Density-matrix conditions for a 12-site piece of the triangular lattice in the Hubbard model

The sites, with one orbital each, lie on a triangular grid:

 1   2   3       4
       5   6   7   8
             9  10
          11  12

The 19 nearest-neighbour bonds are 1–2–3, 5–6–7–8, 9–10, 11–12, 2–5, 3–5, 3–6, 4–7, 4–8, 6–9, 7–9, 7–10, 8–10, 9–11, 9–12 and 10–12. The Hamiltonian is H = −t Σ hᵢⱼ + U Σ nᵢ↑nᵢ↓, where hᵢⱼ = Σσ (c†ᵢσ cⱼσ + h.c.) hops along a bond. Here t = 1 and U = 12, so energies are in units of t.

We bound E₀, the lowest energy of this finite lattice model with 13 electrons and any spin, by minimizing ⟨H⟩ under conditions that every two-electron density matrix obeys. The dual solutions are verified in interval arithmetic.

Bounds are rounded outwards (lower ones down, upper ones up). Gaps, gains and their percentages come from the printed numbers.

The one-electron levels are −3.688, −2.551, −1.732, −0.847, 0 (twice), 1 (twice), 1.146, 1.732, 1.750 and 2.191, so 13 free electrons leave an open shell, with one in the two orbitals at 1. The best determinant found gives E₀ ≤ 7.327 and a Lanczos vector of spin 1/2 over 731,808 determinants gives E₀ ≤ 6.365, a correlation energy of 0.962.

Averaged over spin rotations and the four permutations of the sites that preserve H, the one- and two-electron density matrices have 2169 distinct entries, which fix ⟨H⟩ and are tied by ⟨Σnᵢ⟩ = 13 and ⟨c†c(Σnᵢ − 13)⟩ = 0. Condition D asks for ⟨A†A⟩ ≥ 0 for every combination A of products cc, which gives blocks of 78 singlet and 66 triplet pairs. Alone, it lets all 78 electron pairs take the ground state of two electrons with the one-body terms divided by 12. That energy is at least −0.5419 for a singlet and −0.5200 for a triplet, so E₀ ≥ 78×(−0.5419) = −42.2682. This puts 11.09 electrons in one orbital.

Q does the same for c†c†, and G for c†c less a constant, with 144 charge and 144 spin operators. T1 and T2 ask for ⟨A†A + AA†⟩ ≥ 0 with A made of ccc or of c†cc, in which three-electron terms cancel. Here their terms lie on at most two sites or on one of the 33 connected triples. Symmetry splits the blocks further.

conditions | largest block | seconds | E₀ ≥ | gap/correlation energy
DQ | 43 | 2.9 | 0.327 | 628%
DG | 74 | 5.0 | 1.931 | 461%
DQG | 74 | 5.9 | 4.088 | 237%
DQG + T1 | 97 | 8.5 | 4.867 | 156%
DQG + T2 terms within a bond | 74 | 11 | 4.576 | 186%
DQG + T2 terms on any two sites | 206 | 15 | 5.068 | 135%
DQG + T1 + T2 | 299 | 32 | 5.489 | 91%

The optima found violate the missing conditions by these lowest eigenvalues, for A with a unit vector of coefficients over distinct products of spin orbitals.

optimum | Q (singlet, triplet) | G (charge, spin) | T1 (spin ½, 3/2) | T2 (spin ½, 3/2)
D | −5.1, −5.1 | −18, −61 | −4.7, −4.0 | −37, −37
DQ | imposed | −1.0, −1.1 | −0.18, −0.11 | −1.1, −1.1
DG | −0.15, −0.051 | imposed | −0.14, −0.038 | −0.22, −0.13
DQG | imposed | imposed | −0.10, −0.034 | −0.17, −0.10
DQG + T1 | imposed | imposed | imposed | −0.080, −0.076

A most violated T2 operator at the DQG optimum has 0.4%, 86.8% and 12.8% of its weight on one, two and three sites. Of the 1.401 that T1 and T2 gain together, T1 alone brings 56% and T2 within bonds 35%. Taking one block out of DQG lowers its unrounded bound by 2.080 for Q's singlets, 0.516 for G's spin block, 0.248 for D's singlets, 0.078 for G's charge block and 0.033 for Q's triplets, and by under 0.001 for D's triplets. Some of the uncertified optimal moments compare with the symmetry-averaged trial state's as follows.

moment | DQ | DQG | all five | trial state
⟨n₁⟩ | 1.070 | 1.040 | 1.021 | 1.004
⟨n₂⟩ | 1.085 | 1.083 | 1.052 | 1.012
⟨n₃⟩ | 1.071 | 1.087 | 1.073 | 1.052
⟨n₄⟩ | 1.083 | 1.065 | 1.065 | 1.048
⟨n₆⟩ | 1.088 | 1.101 | 1.115 | 1.108
⟨n₁↑n₁↓⟩ | 0.074 | 0.046 | 0.031 | 0.014
⟨n₂↑n₂↓⟩ | 0.093 | 0.095 | 0.074 | 0.036
⟨n₃↑n₃↓⟩ | 0.077 | 0.096 | 0.088 | 0.064
⟨n₄↑n₄↓⟩ | 0.088 | 0.072 | 0.076 | 0.059
⟨n₆↑n₆↓⟩ | 0.095 | 0.114 | 0.140 | 0.134
⟨h₁₂⟩ | 1.266 | 0.643 | 0.573 | 0.511
⟨h₂₃⟩ | 0.534 | 0.504 | 0.434 | 0.368
⟨h₃₅⟩ | 0.684 | 0.403 | 0.330 | 0.104
⟨h₃₆⟩ | 0.595 | 0.515 | 0.521 | 0.520
⟨h₄₇⟩ | 0.673 | 0.527 | 0.498 | 0.429
⟨S₁·S₂⟩ | −1.812 | −0.494 | −0.504 | −0.511
⟨S₂·S₃⟩ | −0.304 | −0.178 | −0.191 | −0.289
⟨S₃·S₅⟩ | −0.524 | −0.035 | −0.026 | 0.213
⟨S₃·S₆⟩ | −0.386 | −0.175 | −0.221 | −0.337
natural occupation 6 | 1.668 | 1.261 | 1.223 | 1.163
natural occupation 7 | 0.729 | 0.886 | 0.908 | 1.000
natural occupation 8 | 0.495 | 0.776 | 0.862 | 0.814

As the electron number N varies, the first three rungs give these lower bounds.

N | best determinant | trial spin | E₀ ≤ | DQ | DG | DQG | last gap/correlation energy
9 | −7.272 | 1/2 | −10.210 | −15.317 | −12.245 | −11.854 | 56%
10 | −5.924 | 0 | −8.476 | −14.421 | −10.972 | −10.568 | 82%
11 | −4.474 | 1/2 | −6.263 | −12.666 | −8.729 | −8.498 | 125%
12 | −2.474 | 0 | −3.159 | −8.648 | −4.562 | −4.407 | 182%
13 | 7.327 | 1/2 | 6.365 | 0.327 | 1.931 | 4.088 | 237%
14 | 17.457 | 0 | 16.543 | 11.582 | 9.614 | 14.560 | 217%
15 | 27.941 | 1/2 | 27.324 | 23.689 | 18.365 | 25.876 | 235%